A wire network of seven cells at flux 1/5 per square

· · · · 1 · · ·
· 2 2 3 4 5 6 6
7 7 · 3 · · · ·
· 7 · · · · · ·

Equal digits mark the unit squares of one cell, and thin wires follow the cells' outlines. With f = 1/5 flux quanta per square, bound the lowest eigenvalue λ of (−i d/ds − a)², where a is the vector potential along a wire and junctions are Kirchhoff. In a superconductor, λ sets the Little–Parks shift of Tc.

Bounds are rounded outwards (lower ones down, upper ones up). Percentages come from the printed bounds.

From the picture's lower left corner, the junctions are at A(3, 3), B(4, 3), C(5, 3), D(6, 3), E(1, 2), F(2, 2), G(3, 2), H(4, 2), I(5, 2), J(6, 2). A ring of length P whose flux is δ from an integer costs at least (2πδ/P)². Share out each wire's kinetic energy among rings:

cells enclosed | wires | P | flux | level | share | share×level ≥
1 | BC BC′ | 4 | 1/5 | π²/100 | 1/5 | 0.0197
2 | AE AG EF FG | 6 | 2/5 | 4π²/225 | 2/5 | 0.0701
3 | AB AG BH GH | 6 | 2/5 | 4π²/225 | 1/10 | 0.0175
6 | DJ DJ′ | 6 | 2/5 | 4π²/225 | 3/10 | 0.0526
7 | EF EF′ | 8 | 3/5 | π²/100 | 3/5 | 0.0592
3, 4 | AB AG BC CI GH HI | 8 | 3/5 | π²/100 | 1/2 | 0.0493
5, 6 | CD CI DJ′ IJ | 8 | 3/5 | π²/100 | 1/5 | 0.0197
1, 4, 5 | BC′ BH CD DJ HI IJ | 8 | 3/5 | π²/100 | 1/2 | 0.0493
2, 3, 7 | AB AE BH EF′ FG GH | 16 | 7/5 | π²/400 | 2/5 | 0.0098

No wire's shares may exceed 1 in all, and each wire collects share×level from every ring through it. The phase θ is for later.

wire | cells beside it | ℓ | θ = 2πf∫x dy | share used | cost per probability
AB | 3 | 1 | 0 | 1 | 0.0175 + 0.0493 + 0.0098 = 0.0766
AE | 2 | 3 | −2π/5 | 4/5 | 0.0701 + 0.0098 = 0.0799
AG | 2, 3 | 1 | −6π/5 | 1 | 0.0701 + 0.0175 + 0.0493 = 0.1369
BC | 1, 4 | 1 | 0 | 7/10 | 0.0197 + 0.0493 = 0.0690
BC′ | 1 | 3 | −2π/5 | 7/10 | 0.0197 + 0.0493 = 0.0690
BH | 3, 4 | 1 | −8π/5 | 1 | 0.0175 + 0.0493 + 0.0098 = 0.0766
CD | 5 | 1 | 0 | 7/10 | 0.0197 + 0.0493 = 0.0690
CI | 4, 5 | 1 | −2π | 7/10 | 0.0493 + 0.0197 = 0.0690
DJ | 5, 6 | 1 | −12π/5 | 4/5 | 0.0526 + 0.0493 = 0.1019
DJ′ | 6 | 5 | −16π/5 | 1/2 | 0.0526 + 0.0197 = 0.0723
EF | 2, 7 | 1 | 0 | 1 | 0.0701 + 0.0592 = 0.1293
EF′ | 7 | 7 | 6π/5 | 1 | 0.0592 + 0.0098 = 0.0690
FG | 2 | 1 | 0 | 4/5 | 0.0701 + 0.0098 = 0.0799
GH | 3 | 3 | 2π/5 | 1 | 0.0175 + 0.0493 + 0.0098 = 0.0766
HI | 4 | 1 | 0 | 1 | 0.0493 + 0.0493 = 0.0986
IJ | 5 | 1 | 0 | 7/10 | 0.0197 + 0.0493 = 0.0690

The cheapest wire bounds the whole, so λ ≥ 0.0690, set by BC, BC′, CD, CI, EF′ and IJ. From above, London's trial state has constant modulus. If its phase winds (0, 0, 1, 0, 0, 0, 1) times around the cells, its loop currents 2πj obey Kirchhoff's equations, with lengths as resistances and winding − flux as the source:

4j₁ − j₄ = −1/5
6j₂ − j₃ − j₇ = −2/5
−j₂ + 6j₃ − j₄ = 1 − 2/5
−j₁ − j₃ + 4j₄ − j₅ = −1/5
−j₄ + 4j₅ − j₆ = −1/5
−j₅ + 6j₆ = −2/5
−j₂ + 8j₇ = 1 − 3/5

Thus j ≈ (−0.0671, −0.0458, 0.0810, −0.0684, −0.0874, −0.0812, 0.0443), and Σj×(right side) ≈ 0.1617. Times 4π², over the total length 32, this gives λ ≤ 0.1995. The windings (0, 0, 1, 0, 0, 1, 1) give the next-lowest value, 0.2143.

Solving on each wire gives an exact count. The levels below k² number Σ⌊kℓ/π⌋ plus the negative pivots of the Hermitian matrix with diagonal Σ cot kℓ and off-diagonals −Σexp(iθ)/sin kℓ.

Here every kℓ is below π, so only the pivots count.

k | pivots, A to J | count
0.3588 | 5.87, 7.16, 6.95, 3.94, 1.56, 1.93, 0.106, 3.73, 3.16, 0.431 | 0
0.3589 | 5.87, 7.15, 6.94, 3.94, 1.56, 1.92, 0.093, 3.67, 2.94, −0.023 | 1

The count gives 0.128737 ≤ λ ≤ 0.128810. The rings reach 54% of that upper bound, and London's exceeds it by 55%.

The three methods at this and other fields:

flux f | rings' bound, best shares | λ | London's bound | windings
1/16 | 0.0183 | 0.0272 to 0.0273 | 0.0274 | (0, 0, 0, 0, 0, 0, 0)
1/8 | 0.0642 | 0.106 to 0.107 | 0.110 | (0, 0, 0, 0, 0, 0, 0)
3/16 | 0.0796 | 0.137 to 0.138 | 0.195 | (0, 0, 1, 0, 0, 0, 1)
1/5 | 0.0720 | 0.128737 to 0.128810 | 0.200 | (0, 0, 1, 0, 0, 0, 1)
1/4 | 0.0363 | 0.0963 to 0.0964 | 0.203 | (0, 0, 1, 0, 0, 1, 1)
3/8 | 0.0191 | 0.0574 to 0.0575 | 0.215 | (0, 1, 1, 1, 0, 1, 1)
1/2 | 0.0667 | 0.106 to 0.107 | 0.219 | (0, 1, 1, 1, 0, 1, 1)